Sturmian bounds for H₆⁵⁺ as a flat double fork

Nucleus 1 (charge 1) is at (0,0,1.6); nucleus 2 (charge 1) is at (0,0,−1.6); nuclei 3,4 (charge 1) are at height z = 4, 2 from the z axis, at azimuths 0° and 180°; nuclei 5,6 (charge 1) are at height z = −4, 2 from the z axis, at azimuths 0° and 180°. They are held fixed. An electron in ℝ³, at distances r₁, …, r₆ from them, has H = −½Δ − 1/r₁ − … − 1/r₆ in atomic units. We enclose its ground energy E.

Bounds are rounded outwards (lower ones down, upper ones up), and the ratios Mv/v up for E's lower bound and down for its upper one. Gaps and percentages of −E come from the printed bounds.

The point group D₂h makes the sites within {1,2} and {3–6} equivalent. The table gives the distances Rᵢⱼ, the potential of the other charges Zⱼ, and ⟨H⟩ (rounded up) in each nucleus's own 1s orbital. Distances, overlaps and matrices are shown rounded, but used unrounded.
site | to 1 | to 2 | to 3 | to 4 | to 5 | to 6 | Σ Zⱼ/Rᵢⱼ | 1s energy
1 | 0 | 3.2 | 3.12 | 3.12 | 5.95 | 5.95 | 1.29 | −1.78
3 | 3.12 | 5.95 | 0 | 4 | 8 | 8.94 | 0.975 | −1.47
Site 1 gives E ≤ −1.78, and merging all 6 units of charge gives E ≥ −18.

In the inner product of −½Δ + k²/2, k/rᵢ = Σₙ Pᵢₙ/n, where Pᵢₙ projects on the n² Sturmians of shell n about site i (hydrogen orbitals, all with exponent k). So H ≥ −k²/2 exactly when K = Σ ZᵢPᵢₙ/n is at most k (Birman–Schwinger). Past shell N, replacing 1/n by 1/(N+1) raises K and gives a lower bound on E, while replacing it by 0 gives an upper bound. As Σₙ Pᵢₙ = 1, either leaves a finite matrix.

For N = 1, K ≤ 3 + ½Σ ZᵢPᵢ₁, and that sum's nonzero eigenvalues are those of Mᵢⱼ = S(Rᵢⱼ)Zⱼ, with the overlap S(R) = (1+kR)e^(−kR). For a positive v, the top one lies between the least and greatest (Mv)ᵢ/vᵢ (Collatz–Wielandt). At k = 3.55, S(3.12) = 0.00018 and the rest are under 0.0005. With v = 1 the greatest ratio is 1.001. So K ≤ 3 + 1.001/2 ≤ 3.55, and E ≥ −6.30125.
For the upper bound, K ≥ Σ ZᵢPᵢ₁. At k = 1.2, S(3.12) = 0.112, S(3.2) = 0.104, S(4) = 0.048, S(5.95) = 0.0065, S(8) = 0.00072 and the rest are under 0.0005. Here are M, with its columns summed over equivalent sites, and a v:
M | 1,2 | 3–6 | v | Mv/v
1 | 1.104 | 0.237 | 2 | 1.222
3 | 0.118 | 1.049 | 1 | 1.285
So K reaches 1.222 ≥ 1.2, and E ≤ −0.72.

More shells, with k tuned, give these bounds in interval arithmetic. Only functions invariant under D₂h are needed, as the ground state is positive.
N | functions | tail 6/(N+1) | lower | upper | gap/(−E) | time
1 | 2 | 3 | −6.13 | −0.75 | 292% | 10 ms
2 | 7 | 2 | −3.57 | −0.96 | 142% | 10 ms
3 | 17 | 3/2 | −2.58 | −1.21 | 74% | 10 ms
4 | 33 | 6/5 | −2.16 | −1.43 | 40% | 10 ms
6 | 90 | 6/7 | −1.93 | −1.69 | 13% | 30 ms
8 | 190 | 2/3 | −1.872 | −1.794 | 4.2% | 60 ms
12 | 567 | 6/13 | −1.854 | −1.835 | 1.0% | 0.4 s
16 | 1260 | 6/17 | −1.8493 | −1.8413 | 0.43% | 2.8 s
18 | 1755 | 6/19 | −1.8485 | −1.8427 | 0.31% | 7.7 s
From N = 12 to 18 the gap falls like N^−2.9. The upper bound passes site 1's −1.78 by N = 8. An uncertified Ritz calculation in 294 Gaussians gives −1.8463.

A cut only misprices the weight beyond it. Here, uncertified, are the N = 18 trial state's weights ⟨Pᵢₙ⟩ in percent, the Gaussians' ⟨1/rᵢ⟩ = −∂E/∂Zᵢ, and the same derivative of the N = 2 lower bound.
site | n=1 | 2 | 3 | 4 | 5 | 6 | 7 | n>7 | ⟨1/rᵢ⟩ | at N=2
1 | 33.3 | 18.7 | 12.9 | 15.0 | 11.3 | 4.7 | 1.2 | 2.9 | 0.654 | 1.44
3 | 1.4 | 3.3 | 9.9 | 18.8 | 19.1 | 12.6 | 10.6 | 24.3 | 0.252 | 1.05
So ⟨−½Δ⟩ ≈ −1.846 + 2×0.654 + 4×0.252 ≈ 0.47. Cutting only some sites from 12 shells to 2 drops the lower bound from −1.854 to −3.074 for {3–6} (66% of −E) and −2.034 for {1,2} (9.8%).

Changing the charge of {3–6}, at N = 12:
charge | E
0.25 | [−1.1225, −1.1148]
0.5 | [−1.363, −1.350]
0.75 | [−1.605, −1.590]
1 | [−1.854, −1.835]
1.25 | [−2.122, −2.091]
1.5 | [−2.51, −2.37]
E is concave in it, with slope −4⟨1/r₃⟩. So the chords from 1 to 0.25 and 1.25 prove 0.23 ≤ ⟨1/r₃⟩ ≤ 0.287.